Order of two Bloch levels at N in a body-centred cubic lattice with space group Im3̄

A particle in the infinite continuum has H = −∇² + V, with

V = −1.5 C₁ − 0.8 C₂
C₁ = cos 2x + cos 2y + cos 2z
C₂ = cos(3x + z) + cos(3x − z) + cyclic

Lengths are in units of a/2π and energies of (2πħ/a)²/2m, for a cube of side a. Reciprocal vectors G = (h, j, l) have integer entries with h + j + l even, and |G|² = h² + j² + l².

At Bloch vector k = (1/2, 1/2, 0), sector A is even under (x, y, z) → (x, y, −z), and odd under (−x, −y, −z). Sector B is even under (−x, −y, −z) and (x, y, −z). Bound their lowest levels, E_A and E_B, and Δ = E_B − E_A. “+ cyclic” adds the two images, under x → y → z → x, of all the terms before it in its sum.

Bounds are rounded outwards (lower ones down, upper ones up), and each term in a sum's upper bound is rounded up. Percentages, and bounds on Δ for this V, come from the printed numbers.

Term by term, V ≥ v = −(1.5×3 + 0.8×6) = −9.3.

Sector A has symmetrized waves of kinetic energy 0.5, 1.5, 2.5, …, of which 13 are needed.

function | kinetic energy t | mean square
f₁ = sin(x/2 + y/2) | 0.5 | 1/2
f₂ = sin(3x/2 − y/2) | 2.5 | 1/2
f₃ = sin(x/2 − 3y/2) | 2.5 | 1/2
f₄ = sin(x/2 + y/2) cos 2z | 4.5 | 1/4
f₅ = sin(5x/2 + y/2) | 6.5 | 1/2
f₆ = sin(x/2 + 5y/2) | 6.5 | 1/2
f₇ = sin(5x/2 − y/2) cos z | 7.5 | 1/4
f₈ = sin(3x/2 − 5y/2) | 8.5 | 1/2
f₉ = sin(x/2 − y/2) cos 3z | 9.5 | 1/4
f₁₀ = sin(x/2 + 3y/2) cos 3z | 11.5 | 1/4
f₁₁ = sin(x/2 − 7y/2) | 12.5 | 1/2
f₁₂ = sin(7x/2 + y/2) cos z | 13.5 | 1/4
f₁₃ = sin(3x/2 + 7y/2) | 14.5 | 1/2

C₁f₁ = −(1/2) f₂ + (1/2) f₃ + f₄ + (1/2) f₅ + (1/2) f₆
C₂f₁ = −(1/2) f₆ − f₇ + (1/2) f₈ + f₉ + f₁₀ − (1/2) f₁₁ + f₁₂ + (1/2) f₁₃
Vf₁ = 0.75 f₂ − 0.75 f₃ − 1.5 f₄ − 0.75 f₅ − 0.35 f₆ + 0.8 f₇ − 0.4 f₈ − 0.8 f₉ − 0.8 f₁₀ + 0.4 f₁₁ − 0.8 f₁₂ − 0.4 f₁₃

So f₁ has energy θ = 0.5, and squared couplings (after normalization) w₂ = 0.75² = 0.5625, w₃ = 0.75² = 0.5625, w₄ = 1.5²/2 = 1.125, w₅ = 0.75² = 0.5625, w₆ = 0.35² = 0.1225, w₇ = 0.8²/2 = 0.32, w₈ = 0.4² = 0.16, w₉ = 0.8²/2 = 0.32, w₁₀ = 0.8²/2 = 0.32, w₁₁ = 0.4² = 0.16, w₁₂ = 0.8²/2 = 0.32 and w₁₃ = 0.4² = 0.16. W = V − v is nonnegative with mean 9.3 in f₁, so Cauchy–Schwarz gives W ≥ |Wf₁⟩⟨Wf₁|/⟨f₁, Wf₁⟩ (Aronszajn). This rank-one term lifts the lowest level of −∇² + v from −8.8 to at least E, for any E between that and the next level, −7.8, at which Σ w/(t + v − E) ≤ 9.3²/(E + 8.8) − 9.3. At E = −7.81 the left side is 1.125/1.01 + 1.125/3.01 + 0.685/5.01 + 0.32/6.01 + 0.16/7.01 + 0.32/8.01 + 0.32/10.01 + 0.16/11.01 + 0.32/12.01 + 0.16/13.01 ≤ 1.114 + 0.374 + 0.137 + 0.054 + 0.023 + 0.040 + 0.032 + 0.015 + 0.027 + 0.013 = 1.829 and the right is at least 78.063, so E_A ≥ −7.81. V averages 0 in f₂, so f₁ + u f₂ has energy (0.5 + 1.5 u + 2.5 u²)/(1 + u²), and u = −0.33 gives E_A ≤ 0.26.

Sector B starts at t = 0.5, 1.5, 2.5, …, of which 13 are needed.

function | t | mean square
g₁ = cos(x/2 + y/2) | 0.5 | 1/2
g₂ = cos(3x/2 − y/2) | 2.5 | 1/2
g₃ = cos(x/2 − 3y/2) | 2.5 | 1/2
g₄ = cos(x/2 + y/2) cos 2z | 4.5 | 1/4
g₅ = cos(5x/2 + y/2) | 6.5 | 1/2
g₆ = cos(x/2 + 5y/2) | 6.5 | 1/2
g₇ = cos(5x/2 − y/2) cos z | 7.5 | 1/4
g₈ = cos(3x/2 − 5y/2) | 8.5 | 1/2
g₉ = cos(x/2 − y/2) cos 3z | 9.5 | 1/4
g₁₀ = cos(x/2 + 3y/2) cos 3z | 11.5 | 1/4
g₁₁ = cos(x/2 − 7y/2) | 12.5 | 1/2
g₁₂ = cos(7x/2 + y/2) cos z | 13.5 | 1/4
g₁₃ = cos(3x/2 + 7y/2) | 14.5 | 1/2

C₁g₁ = (1/2) g₂ + (1/2) g₃ + g₄ + (1/2) g₅ + (1/2) g₆
C₂g₁ = (1/2) g₆ + g₇ + (1/2) g₈ + g₉ + g₁₀ + (1/2) g₁₁ + g₁₂ + (1/2) g₁₃
Vg₁ = −0.75 g₂ − 0.75 g₃ − 1.5 g₄ − 0.75 g₅ − 1.15 g₆ − 0.8 g₇ − 0.4 g₈ − 0.8 g₉ − 0.8 g₁₀ − 0.4 g₁₁ − 0.8 g₁₂ − 0.4 g₁₃

Here θ = 0.5, and w₂ = 0.75² = 0.5625, w₃ = 0.75² = 0.5625, w₄ = 1.5²/2 = 1.125, w₅ = 0.75² = 0.5625, w₆ = 1.15² = 1.3225, w₇ = 0.8²/2 = 0.32, w₈ = 0.4² = 0.16, w₉ = 0.8²/2 = 0.32, w₁₀ = 0.8²/2 = 0.32, w₁₁ = 0.4² = 0.16, w₁₂ = 0.8²/2 = 0.32 and w₁₃ = 0.4² = 0.16. Now W has mean 9.3, and E = −7.81 lies between −8.8 and −7.8. The sum is 1.125/1.01 + 1.125/3.01 + 1.885/5.01 + 0.32/6.01 + 0.16/7.01 + 0.32/8.01 + 0.32/10.01 + 0.16/11.01 + 0.32/12.01 + 0.16/13.01 ≤ 1.114 + 0.374 + 0.377 + 0.054 + 0.023 + 0.040 + 0.032 + 0.015 + 0.027 + 0.013 = 2.069, against 9.3²/0.99 − 9.3 ≥ 78.063, so E_B ≥ −7.81. V averages 0 in g₂, so g₁ + u g₂ has energy (0.5 − 1.5 u + 2.5 u²)/(1 + u²), and u = 0.33 gives E_B ≤ 0.26.

So far −8.07 ≤ Δ ≤ 8.07, which leaves the order open. Now let P project on a sector's n functions of least kinetic energy, listed above or not. Ritz's upper bound ignores the rest. Schur's lower bound keeps the couplings to them, but lowers V to −9.3 among them. Aronszajn's lowers W = V + 9.3 ≥ 0 to WP(PWP)⁻¹PW, and also bounds the second level, which Temple's inequality needs.

sector | n | Ritz (upper) | Schur | Aronszajn | Temple | (upper − best lower)/splitting | time
A | 1 | 0.50 | −7.81 | −7.81 | no bound | 1046% | 6 ms
A | 4 | 0.07 | −6.02 | −5.85 | no bound | 745% | 6 ms
A | 9 | −0.17 | −3.27 | −3.04 | no bound | 361% | 6 ms
A | 21 | −0.40 | −0.74 | −0.71 | −18.08 | 39% | 8 ms
A | 52 | −0.494 | −0.509 | −0.509 | −1.021 | 1.9% | 14 ms
A | 119 | −0.50304 | −0.50340 | −0.50339 | −0.52825 | 0.044% | 42 ms
A | 264 | −0.5033137 | −0.5033163 | −0.5033163 | −0.5036573 | 0.00033% | 0.2 s
B | 1 | 0.50 | −7.81 | −7.81 | no bound | 1046% | 5 ms
B | 4 | 0.01 | −6.03 | −5.85 | no bound | 737% | 6 ms
B | 9 | −0.31 | −3.85 | −3.40 | no bound | 389% | 6 ms
B | 21 | −0.94 | −1.80 | −1.63 | −8.76 | 87% | 9 ms
B | 52 | −1.253 | −1.320 | −1.314 | −2.207 | 7.7% | 18 ms
B | 119 | −1.2961 | −1.2984 | −1.2983 | −1.3617 | 0.28% | 56 ms
B | 264 | −1.297922 | −1.297939 | −1.297938 | −1.298745 | 0.0020% | 0.2 s

Hence −0.7946243 ≤ Δ ≤ −0.7946057, and B is lower. Among all the levels at this k (uncertified), E_A is band 2 and E_B is band 1.

First-order perturbation theory gives Δ = 0, missing the splitting. Second order gives 0.5 − 1.125/2 − 1.125/4 − 0.685/6 − 0.32/7 − 0.16/8 − 0.32/9 − 0.32/11 − 0.16/12 − 0.32/13 − 0.16/14 ≈ −0.638 for A, which is provably too low, by about 17% of |Δ|. For B it gives 0.5 − 1.125/2 − 1.125/4 − 1.885/6 − 0.32/7 − 0.16/8 − 0.32/9 − 0.32/11 − 0.16/12 − 0.32/13 − 0.16/14 ≈ −0.838, which is provably too high, by about 58% of |Δ|.

With λV in place of V, the two unrounded second-order sums predict Δ ≈ −0.2 λ².

λ | predicted | certified Δ
−1 | −0.200 | [−0.0307, −0.0306]
0.25 | −0.0125 | [−0.0182, −0.0181]
0.5 | −0.0500 | [−0.107, −0.106]
1 | −0.200 | [−0.795, −0.794]
2 | −0.800 | [−3.51, −3.50]
4 | −3.20 | [−10.3, −10.2]